Torsional levels of 3-chlorophenol

Let φ be the C(on the substituted side)–C–O–H dihedral angle of 3-chlorophenol (SMILES Oc1cccc(Cl)c1). In cm⁻¹, on 2π-periodic functions,

H = −F d²/dφ² + V, F = 21, V = 640 − 14 cos φ − 652 cos 2φ + cos 3φ + 25 cos 4φ.

V was fitted to MP2/def2-TZVP energies along a relaxed scan (rms error under 0.5 cm⁻¹ before rounding), and F to the inverse reduced moment of inertia; the rounded numbers define H. Let E₀ < E₁ < … be the levels whose states are even in φ. Bound the ground level E₀ and the spacings above it, and find what they prove about the shape of 3-chlorophenol. All claims are about this model, not about experiment.

Bounds, including derived ones, the tabulated min U and any figure marked "at least", are rounded outwards (lower ones down, upper ones up). Percentages come from the printed numbers.

Between 0° and 180°, V peaks at 90° (1317.0). The well at 0° has V = 0.00 and V″ = 2213.0, so its harmonic quantum is √(2·21·2213.0) = 304.87 and its harmonic ground level 152.44. The well at 180° has V = 26.00 and V″ = 2203.0, so its harmonic quantum is √(2·21·2203.0) = 304.18 and its harmonic ground level 178.09.

For any S(φ), Barta's inequality with exp S gives E₀ ≥ min U, where U = V − 21(S″ + S′²). A cosine series S makes U a polynomial in cos φ, whose minimum is checked by Sturm's theorem.

S = 0.6 cos φ gives U ≈ 636 − cos φ − 648 cos 2φ + cos 3φ + 25 cos 4φ, with the minima 13 at 0° and 13 at 180°.

S = 0.7 cos φ + 1.54 cos 2φ gives a U with the minima 139.1 at 15° and 140.7 at 180°.

S = 3.4288 cos φ + 1.6445 cos 2φ − 0.3227 cos 3φ gives a U with the minima 149.153 at 0°, 149.152 at 26° and 149.154 at 168°.

cosines in S | best min U found | distance to the upper bound 149.598519, relative to the zero-point energy 150 | time
1 | 12.6 | 91% | 50 ms
2 | 139.0 | 7.1% | 90 ms
3 | 149.15 | 0.30% | 200 ms
4 | 149.22 | 0.25% | 200 ms
6 | 149.5902 | 0.0055% | 400 ms
8 | 149.59831 | 0.00014% | 600 ms

Excited levels need another argument. Keep cos mφ for m ≤ M. Within the omitted waves H ≥ 21m², and only the first 4 of them couple back, so a finite matrix bounds every level from below. That floor passes E₁ only from m ≈ √(175.2/21) = 2.9. The upper ends are Ritz values, and the results after this table use M = 16. Rows that would repeat the one above are left out.

M | E₀ | E₁ | time
4 | [120, 161] | [159, 191] | 5 ms
8 | [149.591, 149.615] | [175.154, 175.177] | 7 ms
12 | [149.598518, 149.598519] | [175.161291, 175.161292] | 10 ms

In this table Barta's bound with 4 cosines is passed at M = 8. The lowest harmonic level, 152.44, is too high by at least 2.8.

With E₁ in [175.161291, 175.161292], the spacing E₁ − E₀ is 25.562 to 25.563. The same truncation works in the other sector, where the bounds are subtracted before rounding. Among sin mφ, the lowest level is 292.36 to 292.37 above E₀. E₀ is about 1167.4 below the lowest peak, at 90°.

Which levels belong to the well at 180°? A Ritz vector's residual, over the certified distance to the neighbouring levels, bounds the error in any probability (Davis–Kahan), here by 4×10⁻⁶. The weights from 90° to 180°, with its symmetric images, are:

level | energy | weight
E₀ | [149.598518, 149.598519] | ≤ 0.001
E₁ | [175.161291, 175.161292] | ≥ 0.999

So E₁ is the first of these levels to lie mostly in that range, and it is below the well's rim, 1317.0. That conformer of 3-chlorophenol is 25.562 to 25.563 cm⁻¹ above the ground level. Against the well at 0°, the minima alone would say 26.00, and the harmonic levels 25.65.

Gaps and ratios use the printed bounds unless stated. Intermediate decimals and uncertified values are each rounded from full precision, but the harmonic levels and the differences between wells use the printed ones.